A donor with 29 nuclei, in a field

An electron spin 1/2 has H = 200 Sᶻ + Σ A S·I (model values, MHz) with 1 × ²⁰⁹Bi (I = 9/2, A = 40), 4 × ²⁹Si (I = 1/2, A = 10) and 24 × ²⁹Si (I = 1/2, A = 3). Bound the lowest energy E at M = Sᶻ + Σ Iᶻ = −13, 0 and 6.

Bounds are rounded outwards (lower ones down, upper ones up), and the pieces' minima and the coefficients in Hψ/ψ are rounded down. Gains and percentages come from the printed bounds.

A star of bonds has no sign problem, so by Perron–Frobenius each group's total spin K is maximal in the lowest state, K = (9/2, 2, 12). Give each a piece A S·K + βSᶻ − μm, with m = Sᶻ + Kᶻ. These sum to H − μM if Σβ = 200 + 2μ, and then E ≥ μM + the sum of their minima. Their lower Breit–Rabi levels are −A/4 − μm − ½√(A²(K+½)² + 2Aβm + β²), or AK/2 ± β/2 − μm in the stretched states m = ±(K+½). With μ = 0, β = (158, 38, 4) gives E ≥ −179.945 − 30.825 − 21.355 = −232.125 at every M.

Barta's bound is E ≥ min Hψ/ψ for any ψ > 0, with the off-diagonal elements made negative. View a group as 2K qubits with n up, and take ψ = Π zⁿ. To the diagonal energy, flip-flops add −Σ|A|z(2K − n)/2 with the electron up, and −Σ|A|n/(2z) with it down.

M = −13. The basis state Sᶻ = −1/2, Kᶻ = (3/2, −2, −12) gives E ≤ −(200 + 40×3/2 − 10×2 − 3×12)/2 = −102. With μ = −10 the minima are:
  A = 40, β = 121, at m = 0: −10 − ½√(200² + 121²) ≥ −126.878
  A = 10, β = 27, at m = −3/2: −2.5 − 15 − ½√(25² − 810 + 27²) ≥ −29.162
  A = 3, β = 32, at m = −23/2: −0.75 − 115 − ½√(37.5² − 2208 + 32²) ≥ −123.205
So E ≥ −126.878 − 29.162 − 123.205 + 130 = −149.245. With z = (1.1, 0.15, 0.041), Hψ/ψ is at least:
  electron up, Σn = 5: −220.476 + 42n₁ + 5.75n₂ + 1.561n₃, least at (0, 0, 5): −212.671
  electron down, Σn = 6: 18 − 38.182n₁ − 38.334n₂ − 38.086n₃, least at (2, 4, 0): −211.7
So E ≥ −212.671 by Barta. Diagonalizing 45 states certifies [−146.655, −146.654], with ⟨Kᶻ⟩ ≈ (1.08, −1.82, −11.93).

M = 0. The basis state Sᶻ = −1/2, Kᶻ = (9/2, 2, −6) gives E ≤ −(200 + 40×9/2 + 10×2 − 3×6)/2 = −191. With μ = −1.7 the minima are:
  A = 40, β = 85.6, at m = 4: −10 + 6.8 − ½√(200² + 27392 + 85.6²) ≥ −139.875
  A = 10, β = 26, at m = 3/2: −2.5 + 2.55 − ½√(25² + 780 + 26²) ≥ −22.759
  A = 3, β = 85, at m = −11/2: −0.75 − 9.35 − ½√(37.5² − 2805 + 85²) ≥ −48.265
So E ≥ −139.875 − 22.759 − 48.265 = −210.899. With z = (1.6, 1.6, 1.6), Hψ/ψ is at least:
  electron up, Σn = 18: −395.6 + 52n₁ + 13n₂ + 3.9n₃, least at (0, 0, 18): −325.4
  electron down, Σn = 19: 18 − 32.5n₁ − 8.125n₂ − 2.438n₃, least at (9, 4, 6): −321.628
So E ≥ −325.4 by Barta. Diagonalizing 100 states certifies [−202.543, −202.542], with ⟨Kᶻ⟩ ≈ (4.36, 1.91, −5.81).

M = 6. The basis state Sᶻ = −1/2, Kᶻ = (9/2, 2, 0) gives E ≤ −(200 + 40×9/2 + 10×2)/2 = −200. With μ = −1.4 the minima are:
  A = 40, β = 90.2, at m = 4: −10 + 5.6 − ½√(200² + 28864 + 90.2²) ≥ −143.145
  A = 10, β = 27, at m = 3/2: −2.5 + 2.1 − ½√(25² + 810 + 27²) ≥ −23.660
  A = 3, β = 80, at m = −1/2: −0.75 − 0.7 − ½√(37.5² − 240 + 80²) ≥ −44.943
So E ≥ −143.145 − 23.660 − 44.943 − 8.4 = −220.148. With z = (1.7, 1.8, 8.3), Hψ/ψ is at least:
  electron up, Σn = 24: −658.8 + 54n₁ + 14n₂ + 13.95n₃, least at (0, 0, 24): −324
  electron down, Σn = 25: 18 − 31.765n₁ − 7.778n₂ − 1.681n₃, least at (9, 4, 12): −319.169
So E ≥ −324 by Barta. Diagonalizing 99 states certifies [−211.333, −211.332], with ⟨Kᶻ⟩ ≈ (4.37, 1.92, 0.17).

Each bound's distance from the upper end of E's enclosure, relative to that end's gain below the basis state. The last two bounds optimize a log ψ that is quadratic in the n's:
M | gain | pieces | Barta | quadratic, lower | quadratic, upper
−13 | 44.654 | 5.8% | 148% | −146.693 (0.087%) | −146.653 (<0.01%)
0 | 11.542 | 72% | 1064% | −209.60 (61%) | −202.457 (0.74%)
6 | 11.332 | 78% | 994% | −218.02 (59%) | −211.261 (0.63%)